A one-dimensional mixture of two Bose gases and one Fermi gas with contact repulsion

Spinless particles fill an infinite line, with ħ = 1, total density 1 and pair potentials λc δ(x − x′). We bound the ground-state energy per particle, E, at λ = 0.02, 0.2, 1 and 2.

Species | Density | Mass | c with A | c with B | c with C
A (boson) | 0.6 | 1 | 8 | 2 | 0
B (boson) | 0.1 | 4 | 2 | 3 | 2
C (fermion) | 0.3 | 5 | 0 | 2 | –

Bounds on E and e(γ) are rounded outwards (lower ones down, upper ones up). Gaps come from the printed numbers.

A Lieb–Liniger gas of density n, inverse mass μ and coupling g has the energy density μn³e(γ)/2, with γ = g/(μn). Here e rises from γ at weak coupling to π²/3, and is enclosed from its integral equation, at the unrounded γ. The lowest state of any symmetry is bosonic, so this is a lower bound for any set of species that share μ and g. Split H into such pieces, where the μ's of those that hold a species add to at most its 1/mass, and the g's of those that hold a pair to at most its λc. The pieces' energies add to a lower bound. Like fermions never meet, so their coupling counts as ∞.

λ | Piece | n | μ | g | γ | e(γ) ≥ | Energy
0.02 | AB | 0.7 | 0.244 | 0.04 | 0.234 | 0.18962 | 0.007935
0.02 | BC | 0.4 | 0.006 | 0.02 | 8.33 | 2.1773 | 0.000418
0.02 | A | 0.6 | 0.756 | 0.12 | 0.265 | 0.21131 | 0.017253
0.02 | C | 0.3 | 0.194 | ∞ | ∞ | 3.2898 | 0.008616
So E ≥ 0.03422. Unused coupling: BC 0.02.
0.2 | AB | 0.7 | 0.228 | 0.4 | 2.51 | 1.213 | 0.04743
0.2 | BC | 0.4 | 0.022 | 0.2 | 22.7 | 2.783 | 0.00196
0.2 | A | 0.6 | 0.772 | 1.2 | 2.59 | 1.238 | 0.10322
0.2 | C | 0.3 | 0.178 | ∞ | ∞ | 3.289 | 0.00790
So E ≥ 0.1605. Unused coupling: BC 0.2.
1 | AB | 0.7 | 0.25 | 2 | 11.4 | 2.402 | 0.1030
1 | A | 0.6 | 0.75 | 6 | 13.3 | 2.501 | 0.2026
1 | C | 0.3 | 0.2 | ∞ | ∞ | 3.289 | 0.0089
So E ≥ 0.314. Unused coupling: BB 1, BC 2.
2 | AB | 0.7 | 0.25 | 4 | 22.9 | 2.785 | 0.1194
2 | A | 0.6 | 0.75 | 12 | 26.7 | 2.849 | 0.2308
2 | C | 0.3 | 0.2 | ∞ | ∞ | 3.289 | 0.0089
So E ≥ 0.359. Unused coupling: BB 2, BC 4.

From above, a group of species shares one Lieb–Liniger wavefunction, with μ averaged over its particles and g over its pairs. Groups that overlap are independent, and add the mean field λc n n′ for each two of their species. Separate domains divide the line; n is then the density inside one, and its energy is weighted by its share.

λ | Group | Domain (share) | n | μ | g | γ | e(γ) ≤ | Energy
0.02 | A | 1 (1) | 0.6 | 1 | 0.16 | 0.267 | 0.21282 | 0.022985
0.02 | B | 1 (1) | 0.1 | 0.25 | 0.06 | 2.40 | 1.1815 | 0.000148
0.02 | C | 1 (1) | 0.3 | 0.2 | ∞ | ∞ | 3.2899 | 0.008883
Mean field adds 0.003600, so E ≤ 0.03562.
0.2 | A | 1 (1) | 0.6 | 1 | 1.6 | 2.67 | 1.261 | 0.13619
0.2 | B | 1 (1) | 0.1 | 0.25 | 0.6 | 24.0 | 2.807 | 0.00035
0.2 | C | 1 (1) | 0.3 | 0.2 | ∞ | ∞ | 3.290 | 0.00888
Mean field adds 0.03600, so E ≤ 0.1815.
1 | A | 1 (0.91) | 60/91 | 1 | 8 | 12.1 | 2.442 | 0.3185
1 | C | 1 (0.91) | 30/91 | 0.2 | ∞ | ∞ | 3.290 | 0.0107
1 | B | 2 (0.09) | 10/9 | 0.25 | 3 | 10.8 | 2.365 | 0.0365
So E ≤ 0.366.
2 | A | 1 (0.91) | 60/91 | 1 | 16 | 24.3 | 2.812 | 0.3667
2 | C | 1 (0.91) | 30/91 | 0.2 | ∞ | ∞ | 3.290 | 0.0107
2 | B | 2 (0.09) | 10/9 | 0.25 | 6 | 21.6 | 2.761 | 0.0426
So E ≤ 0.420.

Method | λ = 0.02 | λ = 0.2 | λ = 1 | λ = 2
E ≥, pieces of one species (0.03 s per λ) | 0.03201 | 0.1453 | 0.279 | 0.317
E ≥, pieces of up to two species (0.09 s) | 0.03422 | 0.1605 | 0.314 | 0.359
E ≥, pieces of up to three species (0.05 s) | 0.03422 | 0.1605 | 0.314 | 0.359
E ≤, all independent | 0.03562 | 0.1815 | 0.460 | 0.678
E ≤, one group | 1.12678 | 1.1268 | 1.127 | 1.127
E ≤, all apart | 0.09576 | 0.3753 | 0.721 | 0.829
E ≤, best grouping | 0.03562 | 0.1815 | 0.366 | 0.420
best gap/upper bound | 3.9% | 12% | 14% | 15%